Grand potential of free fermions on the honeycomb lattice with second neighbours at T = 1/2

The infinite honeycomb lattice with second neighbours has sites A and B in each cell (r₁,r₂). With a bare letter meaning cell 0, the bonds of type 1 are the translates of A–B, A–B(−1,0) and A–B(0,−1); those of type 2 are the translates of A–A(1,0), A–A(0,1), A–A(1,−1), B–B(1,0), B–B(0,1) and B–B(1,−1). Spinless fermions hop with the one-particle matrix h, whose elements are −2 on type 1 and −1 on type 2, at zero chemical potential. With Boltzmann's constant 1, bound W = −T ln 2 − Ω, where Ω is the grand potential per site.

Bounds are rounded outwards (lower ones down, upper ones up), and the gaps between them come from the printed numbers.

Over h's eigenvalues ε, Ω = ⟨ε⟩/2 − T⟨ln 2cosh(ε/2T)⟩. So W is the mean of g(x) = (1/2) ln cosh(√x) over the spectrum of x = h². As a sum of T ln(1 + x/ν²) over Matsubara frequencies ν, g has derivatives of alternating sign. The largest absolute row sum of h is 12, so x ≤ 144.

Summing the squares in a row of hᵏ gives the diagonal of h²ᵏ.
h²: 3×2² + 6×1² = 18; h⁴: 18² + 6×8² + 6×6² + 6×4² + 6×2² + 6×1² = 1050; h⁶: 3×100² + 84² + 6×75² + 3×52² + 6×38² + 6×30² + 12×18² + 3×12² + 6×6² + 12×3² + 6×1² = 97632.

For k = 0, 1, …, the moments mₖ = ⟨xᵏ⟩ begin 1, 18, 1050, 97632, 10611546, 1232642268, 148840602864, 18454652431296. The means of (144 − x)xᵏ begin 126, 1542, 53568, 3447462, 295420356, 28659883728.

A Gauss, Radau or Lobatto rule replaces the spectrum by a few weighted nodes with the same moments up to order K, fixing none, one or both ends of x's range as nodes. The others are the roots of a polynomial that is orthogonal under the weight which vanishes at those ends. The rule integrates a Hermite interpolant of g, whose remainder has one sign, so rules with a node at 0 give lower bounds and the others upper bounds.
K = 1: Lobatto gives (7/8) g(0) + (1/8) g(144), so W ≥ 0.706.
   Gauss gives g(18), so W ≤ 1.775.
K = 2: Radau gives (121/175) g(0) + (54/175) g(175/3), so W ≥ 1.071.
   Radau gives 0.9563 g(257/21) + (121/2767) g(144) ≈ 1.342 + 0.247, so W ≤ 1.589.
K = 3: Lobatto gives 0.56675 g(0) + 0.40626 g(8928/257) + 0.026993 g(144) ≈ 0 + 1.056 + 0.153, so W ≥ 1.209.
   Gauss, from the roots of 121x² − 13122x + 109146, gives 0.9012 g(9.078) + 0.09882 g(99.37) ≈ 1.0464 + 0.4583, so W ≤ 1.505.
K = 4: Radau, from the roots of 18191x² − 2458173x + 44725441, gives 0.4378 g(0) + 0.49888 g(21.67) + 0.063366 g(113.46) ≈ 0 + 0.9883 + 0.3155, so W ≥ 1.303.
   Radau, from the roots of 121439x² − 9771621x + 67957105, gives 0.8598 g(7.689) + 0.12364 g(72.78) + 0.016606 g(144) ≈ 0.896 + 0.485 + 0.094, so W ≤ 1.475.

Gaps are relative to the last row's midpoint, W ≈ 1.39, and some odd K are skipped.
K | W ≥ | W ≤ | gap/W
5 | 1.340 | 1.451 | 8.0%
6 | 1.360 | 1.434 | 5.3%
7 | 1.369 | 1.420 | 3.7%
8 | 1.375 | 1.410 | 2.5%
10 | 1.382 | 1.399 | 1.2%
12 | 1.3867 | 1.3952 | 0.61%
14 | 1.3890 | 1.3934 | 0.32%
16 | 1.3899 | 1.3923 | 0.17%
18 | 1.3904 | 1.3917 | 0.094%
20 | 1.39068 | 1.39135 | 0.048%
These rules and 20 exact moments took 0.2 s. The high-temperature series begins 9/2 − 175/4 + 5424/5 − 30066047/840 ≈ −34747, with growing terms. At K = 8, knowing only x ≤ 288 gives W ≤ 1.416, and having no ceiling W ≤ 1.420, which multiply the gap by 1.2 and 1.3.

Now reverse the hopping's sign on the bonds A–B and A–B(0,−1) and their translates.
h²: 3×2² + 6×1² = 18; h⁴: 18² + 2×8² + 2×6² + 6×4² + 10×2² + 6×1² = 666; h⁶: 2×76² + 52² + 4×51² + 2×27² + 6×18² + 4×14² + 4×12² + 2×10² + 18×6² + 3×4² + 12×3² + 6×1² = 30432.
The moments become 1, 18, 666, 30432, 1536858, 82036188, …, first differing at m₂. With the same K for both models, it takes K = 6 to prove that this lowers Ω, by W ≥ 1.450 against the old bound, W ≤ 1.434.